Proving the ground-state spin of two tetrahedra that share a corner as the repulsion varies

The seven sites have one orbital each, and the 12 bonds are 1–2–3–4, 5–6–7, 1–3, 1–4, 1–5, 1–6, 1–7, 2–4 and 5–7. The Hamiltonian is H = −t Σ hᵢⱼ + Σ εᵢnᵢ + U Σ nᵢ↑nᵢ↓, where hᵢⱼ = Σσ (c†ᵢσ cⱼσ + h.c.) hops along a bond. Here t = −1, so energies are in units of |t|. The site energy εᵢ is −3 on sites 2, 3, 4, 5, 6 and 7, and 0 elsewhere.

E(S) is the finite model's lowest energy with six electrons and total spin S. Which spin is lowest at each point of 4 ≤ U ≤ 16?

Lower bounds are rounded down, intervals where the spin is proved are rounded inwards, and those that contain a crossing outwards. Percentages come from the printed intervals.

The one-electron levels are −4 (four times), −3, −1 and 2, so six free electrons leave an open shell, with six in the four orbitals at −4. Values on a grid prove nothing in between, but each E is a minimum of functions linear in U, and so is concave. It therefore lies above the chord through any two lower bounds, between their points, and below the straight line ⟨H(U)⟩ of any one trial state, whose slope is that state's number of doubly occupied sites. The lower bounds below come from verified Cholesky factorizations (the numbers of multiplets are 490 for S = 0 and 588 for S = 1; 1.6 s in all), and the lines from the lowest state at each point, rounded upwards.

U | E(0) ≥ | line above E(0) | E(1) ≥ | line above E(1) | other spins ≥
4 | −21.1878 | −22.3628 + 0.2938U | −21.1392 | −22.3837 + 0.3112U | −20.9378
5 | −20.9349 | −22.0229 + 0.2177U | −20.8730 | −22.0086 + 0.2272U | −20.7212
6 | −20.7440 | −21.7476 + 0.1673U | −20.7130 | −21.4777 + 0.1275U | −20.5678
6.8 | −20.6223 | −21.5633 + 0.1385U | −20.6204 | −21.3336 + 0.1049U | −20.4754
7 | −20.5952 | −21.5214 + 0.1324U | −20.5999 | −21.3008 + 0.1002U | −20.4555
8 | −20.4854 | −20.8756 + 0.0488U | −20.5101 | −21.1541 + 0.0806U | −20.3703
9 | −20.4411 | −20.8041 + 0.0404U | −20.4372 | −21.0313 + 0.0661U | −20.3036
12 | −20.3460 | −20.6446 + 0.0249U | −20.2991 | −20.5682 + 0.0225U | −20.1951
16 | −20.2686 | −20.5089 + 0.0151U | −20.2301 | −20.4422 + 0.0133U | −20.1467

The lines above E(0) from U = 12 and 16 meet at U ≈ 13.847, at a height of −20.2998. The nearest rival chord, under E(1), is at −20.2672 there and clears both ends too, so S = 0 on that whole interval. Between U = 9 and 8, the chord under E(1) minus the line −20.8041 + 0.0404U above E(0) goes from 0.0033 to −0.0292, which gives S = 0 from 9 down to 8.90. Between U = 8 and 7, the chord under E(0) minus the line −21.1541 + 0.0806U above E(1) goes from 0.0239 to −0.0053, which gives S = 1 from 8 down to 7.182. The points were chosen one at a time, each near the middle of a long stretch that was still open. Using every interval's chords and the lines from its two ends, they decide this much:

point added | proved | share of the range left open
4 and 16 | S = 0 on (4, 4.22) and (15.39, 16) | 93%
8 | S = 0 on (4, 4.35) and (14.14, 16); S = 1 on (7.75, 8.44) | 76%
12 | S = 0 on (4, 4.35) and (10.33, 16); S = 1 on (7.75, 8.52) | 43%
6 | S = 0 on (4, 4.59), (5.33, 6.46) and (10.33, 16); S = 1 on (7.51, 8.52) | 30%
9 | S = 0 on (4, 4.59), (5.33, 6.46) and (8.9, 16); S = 1 on (7.51, 8.78) | 16%
7 | S = 0 on (4, 4.59), (5.33, 6.72) and (8.9, 16); S = 1 on (6.92, 8.78) | 8.8%
5 | S = 0 on (4, 6.72) and (8.9, 16); S = 1 on (6.92, 8.78) | 2.7%
6.8 | S = 0 on (4, 6.83) and (8.9, 16); S = 1 on (6.87, 8.78) | 1.3%

The singlet and the triplet cross somewhere in 6.83 ≤ U ≤ 6.87. At U = 6.8 their lines' slopes are 0.1385 and 0.1049, so raising U favours the triplet. The triplet and the singlet cross somewhere in 8.78 ≤ U ≤ 8.90. At U = 9 their lines' slopes are 0.0661 and 0.0404, so raising U favours the singlet.